Weighted clusters for the spin-1/2 J–Q model on the Union Jack lattice with centred triangles, J = (1, 1, 1, 1), Q = 2

Spins 1/2 sit on the infinite Union Jack lattice with centred triangles. Its 2D cell has six sites (A, B, C1 to C4), and A(1,0) is A shifted by (1,0) cells. Each cell's 18 bonds form four symmetry classes:
class 1, J₁ = 1: A–A(1,0), A–A(0,1) (making a connected net)
class 2, J₂ = 1: A–B, A–B(1,0), A–B(0,−1), A–B(1,−1) (making a connected net)
class 3, J₃ = 1: A–C1, A–C1(1,0), A–C2, A–C2(1,0), A–C3, A–C3(0,−1), A–C4, A–C4(0,−1) (spokes, making a connected net)
class 4, J₄ = 1: B–C1(0,1), B–C2, B–C3, B–C4(−1,0) (spokes, making four-arm stars)
H = Σ J Sᵢ·Sⱼ − Q Σ R counts each bond once, with Q = 2 and ħ = 1. Each cell has a term R on the ring A–A(0,1)–A(1,1)–A(1,0). On a ring 1–2–3–4, R = Π₁₂Π₃₄ + Π₁₄Π₂₃, with the singlet projector Πᵢⱼ = 1/4 − Sᵢ·Sⱼ. Bound the ground-state energy per site, e.

Bounds are rounded outwards (lower ones down, upper ones up). Gaps and percentages come from the printed numbers.

Let c₁, c₂, c₃, c₄ be the means of ⟨S·S⟩ over each class and r that of ⟨R⟩ over the rings. Then e = (1/3)c₁ + (2/3)c₂ + (4/3)c₃ + (2/3)c₄ − (1/3)r. One bond has S·S = −3/4, 1/4 at total spin 0, 1, with levels −0.75, 0.25. R lies between 0 and 3/2. Term by term, e ≥ −3 × 0.75 − (1/6) × 3 = −2.7500.

Any state bounds e from above. These repeat a unit along the given cell vectors, perhaps with commuting or disjoint gates on top, so that interval arithmetic can evaluate them on the infinite lattice.
optimized unit | repeated by | e ≤
twelve unentangled spins | (1,1) (1,−1) | −0.4306
one 16-site, one 5-site and three 1-site clusters | (2,0) (0,2) | −0.5676
one 16-site, one 5-site and three 1-site clusters joined by three 4-site gates | (2,0) (0,2) | −0.6235

For Anderson's cluster bound, spread one cell's total couplings, 2 for c₁, 4 for c₂, 8 for c₃, 4 for c₄ and −2 for r, over the matching terms in a cluster, to make an operator W. Averaged over its symmetry copies, ⟨W⟩ = 6e in the ground state, so e ≥ λ/6 for its lowest eigenvalue λ. The weights can be tuned, and other terms added with weights that cancel over equivalent places, since neither changes that average. These are five of 37 clusters tried with tuned weights, each the best trade-off of bound and simplicity in its size range, except IV, picked as a weaker contrast:
I, C1 with its three neighbours and four further sites: C1, B(0,−1), A, A(−1,0), A(0,−1), A(−1,−1), C3(0,−1), C4(−1,−1)
II, B with its eight neighbours: B, A, A(−1,0), A(0,1), A(−1,1), C2, C3, C1(0,1), C4(−1,0)
III, C1 with its three neighbours and nine further sites: C1, B(0,−1), A, A(−1,0), C2, B, C2(0,−1), A(0,−1), A(−1,−1), C3(0,−1), C4(−1,−1), A(0,1), A(−1,1)
IV, B with its eight neighbours and four further sites: B, A, A(−1,0), A(0,1), A(−1,1), C2, C3, C1(0,1), C4(−1,0), C1, C4, C2(0,1), C3(−1,0)
V, a class-1 bond with twelve of its 26 neighbours and two further sites: A, A(1,0), C1(1,0), C2(1,0), B(1,0), B(1,−1), C1(1,1), C2(1,−1), A(0,1), A(0,−1), A(1,1), A(1,−1), C4, C3(1,0), C4(0,−1), C3(1,−1)

The table has certified lower bounds on e, with the number of free weights in brackets. The gap is from a row's best bound to the best trial state's energy, relative to 0.5818, that state's depth below the infinite-temperature energy −1/24.
cluster | sites | bonds by class | equal weights | tuned weights | added pair terms | added four-site terms | gap | seconds
I | 8 | 4+4+6+3 | −0.9652 | −0.9624 (6) | −0.9621 (8) | −0.9445 (62) | 55% | 0.4
II | 9 | 4+4+8+4 | −0.9296 | none free | none free | none free | 53% | <0.1
III | 13 | 7+8+10+5 | −0.9162 | −0.7954 (15) | −0.7898 (25) | not run | 29% | 3
IV | 13 | 4+4+16+4 | −0.9323 | −0.9270 (1) | none free | none free | 52% | 2
V | 16 | 7+8+16+8 | −0.8525 | −0.7799 (8) | −0.7778 (13) | not run | 27% | 25
On V, tuned weights close 32% of the gap from −0.8525 and added pair terms 0.92%.

Number the sites of V from 1 to 16. Each row's terms share its weight evenly.
for | terms | equal weight | mean in a ground state of that W | tuned weight
c₁ | 1–2 | 2/7 | −0.601 | 1.15
c₁ | 1–9, 1–10, 2–11, 2–12 | 8/7 | −0.239 | 2.26
c₁ | 9–11, 10–12 | 4/7 | −0.666 | −1.41
c₂ | 1–5, 1–6, 2–5, 2–6 | 2 | −0.002 | 2.78
c₂ | 5–9, 5–11, 6–10, 6–12 | 2 | −0.002 | 1.22
c₃ | 1–3, 1–4, 2–3, 2–4 | 2 | −0.007 | 2.57
c₃ | 1–13, 1–15, 2–14, 2–16 | 2 | −0.028 | 3.33
c₃ | 7–9, 7–11, 8–10, 8–12 | 2 | −0.005 | 0.56
c₃ | 9–13, 10–15, 11–14, 12–16 | 2 | −0.052 | 1.54
c₄ | 3–6, 4–5 | 1 | −0.374 | 1.07
c₄ | 5–7, 6–8 | 1 | −0.375 | 0.94
c₄ | 5–13, 5–14, 6–15, 6–16 | 2 | −0.368 | 1.99
r | 1–9–11–2, 10–1–2–12 | −2 | 1.306 | −2
Equal weights let c₁ be −0.666 on 9–11 but −0.239 on the equivalent 1–9. Tuning gives these two terms the weights −0.71 and 0.57, and both means become −0.359 in a mixture of the tuned W's lowest states. For total Sᶻ = 1, 2, 3, 4, 5, W's lowest levels are −4.6801, −4.6801, −4.6801, −4.6334, −3.5834, and no other sector goes below the least of them. With these rounded weights, interval Cholesky factorization proves W ≥ −4.6802, so e ≥ −0.7801. The table's −0.7799 comes from a separate certificate, with the weights tuned to seven decimals.

That optimum still tells apart operators that the lattice makes equivalent. Added terms equalize the set below, the best of up to four tried, using three of the five further free weights.
added terms | mean beforehand | weight
S·S on 1–7, 1–8, 2–7, 2–8 | 0.004 | −0.25
S·S on 1–14, 1–16, 2–13, 2–15 | 0.001 | −0.35
S·S on 3–10, 3–12, 4–9, 4–11 | 0.032 | 0.76
S·S on 9–14, 10–16, 11–13, 12–15 | 0.010 | −0.16
The 13 earlier weights are now 1.17, 2.29, −1.46, 2.58, 1.42, 3.22, 3.02, 0.41, 1.35, 1.07, 0.94, 1.99, −2. With this rounding, W ≥ −4.6683, so e ≥ −0.7781, a gain of 0.002. The table's −0.7778 comes from a separate certificate, with all 13 free weights tuned to seven decimals.

The best lower bound is the table's entry for V with added pair terms, whose certificate isn't printed. So −0.7778 ≤ e ≤ −0.6235, which is 0.1929 to 0.3472 below the unentangled state's −0.4306.
uncertified mean | optimum of cluster V | best trial state | difference × coefficient in e
c₁ | −0.3584 | −0.3154 | 0.0143
c₂ | 0.0107 | 0.0118 | 0.0007
c₃ | −0.0568 | −0.0249 | 0.0425
c₄ | −0.3666 | −0.3742 | −0.0051
r | 1.0356 | 0.7310 | 0.1015
The last column adds up to 0.1539, which differs from cluster V's gap of 0.1543 owing to rounding.

Retuning cluster III, without added terms, at other values of Q gives these bounds, beside some of its uncertified means:
Q | e ≥ | r
0.5 | −0.6050 | 0.20
1 | −0.6418 | 0.71
1.5 | −0.7135 | 0.95
2.5 | −0.8809 | 1.04
3 | −0.9685 | 1.06
4 | −1.1466 | 1.08
Used as a trial state at another Q, the original ground state has energy e + (−(1/6)r)(Q − 2), which can't be below that row's bound. Since e ≤ −0.6235, Q = 0.5 gives r ≥ (−0.6050 + 0.6235)/0.25 ≥ 0.074.